Comparing four minima of two electrons on charges 3/2, 1/3, 1/3, 1/3 and 1/3

Two electrons move in the continuum around fixed charges 3/2, 1/3, 1/3, 1/3 and 1/3. In atomic units Ĥ has their kinetic energy and all Coulomb energies, including C/R among the centres. E(R) is the lowest level of the symmetry named:
(a) X(1) and X(2) are the poles of a trigonal bipyramid with every edge R, and X(3), X(4) and X(5) go round its equator, with charges (3/2, 1/3, 1/3, 1/3, 1/3): ¹A₁ of C3v
(b) X(2), X(3), X(4) and X(5) go round a square, at a distance R from X(1) at its centre, with charges (3/2, 1/3, 1/3, 1/3, 1/3): ¹A₁g of D4h
(c) X(2), X(3), X(4) and X(5) form a regular tetrahedron, at a distance R from X(1) at its centre, with charges (1/3, 3/2, 1/3, 1/3, 1/3): ¹A₁ of C3v
(d) X(2), X(3), X(4) and X(5) form a regular tetrahedron, at a distance R from X(1) at its centre, with charges (3/2, 1/3, 1/3, 1/3, 1/3): ¹A₁ of Td
How do their minima over R compare?

Bounds are rounded outwards (lower ones down, upper ones up). Differences between minima and their percentages come from the printed bounds.

At sizes chosen from an uncertified scan of each curve, correlated Gaussians give upper bounds. Lower bounds come from Bazley's projection of the repulsion, or from Temple's inequality weighted by the inverse kinetic energy, with Bazley's bound on the next level of the same symmetry. Near each minimum:

curve | C | enclosures of E at sizes R
(a) | 6·(1/9)/1 + 3·(1/2)/1 + (1/2)/1.633 ≈ 2.473 | [−1.4779723, −1.4779131] at 2.23, [−1.4781047, −1.4780390] at 2.3, [−1.4779753, −1.4779150] at 2.37
(b) | 4·(1/2)/1 + 4·(1/9)/1.414 + 2·(1/9)/2 ≈ 2.425 | [−1.55191172, −1.55190829] at 2.25, [−1.55191841, −1.55191451] at 2.27, [−1.55191423, −1.55190790] at 2.28
(c) | 3·(1/9)/1 + (1/2)/1 + 3·(1/9)/1.633 + 3·(1/2)/1.633 ≈ 1.956 | [−1.4728082, −1.4727963] at 1.885, [−1.4728279, −1.4728163] at 1.91, [−1.4728076, −1.4727961] at 1.935
(d) | 4·(1/2)/1 + 6·(1/9)/1.633 ≈ 2.408 | [−1.5571992, −1.5571581] at 2.19, [−1.5573068, −1.5572581] at 2.25, [−1.5572143, −1.5571748] at 2.295

Scaling lengths by R turns R²Ĥ into a kinetic energy plus R times a fixed potential, so R²E is concave and lies above its chords. The chords through those sizes bound the minimum, and chords through further ones, which are not listed, show that E is higher in the rest of the range given. Where that range is open at one end or both, bounds without the electrons' repulsion cover what remains. A minimum over less than all R may be only local.

curve | sizes solved | range | R at the minimum | minimum | above (d)
(a) | 20 | R ≤ 9.5 | 2.23 to 2.37 | [−1.478396, −1.4780390] | [0.0788621, 0.0795020] (±0.40%)
(b) | 23 | R ≤ 9.5 | 2.25 to 2.28 | [−1.5519456, −1.55191451] | [0.0053125, 0.00562649] (±2.9%)
(c) | 25 | R ≤ 6.2 | 1.885 to 1.935 | [−1.472883, −1.4728163] | [0.0843751, 0.0847247] (±0.21%)
(d) | 19 | R ≤ 12.5 | 2.19 to 2.295 | [−1.557541, −1.5572581] | —

The minima are ordered (d) < (b) < (a) < (c). At R = 2.25, (d) is at least 0.0053125 below each of the others anywhere in its range. Nothing is proved about other shapes.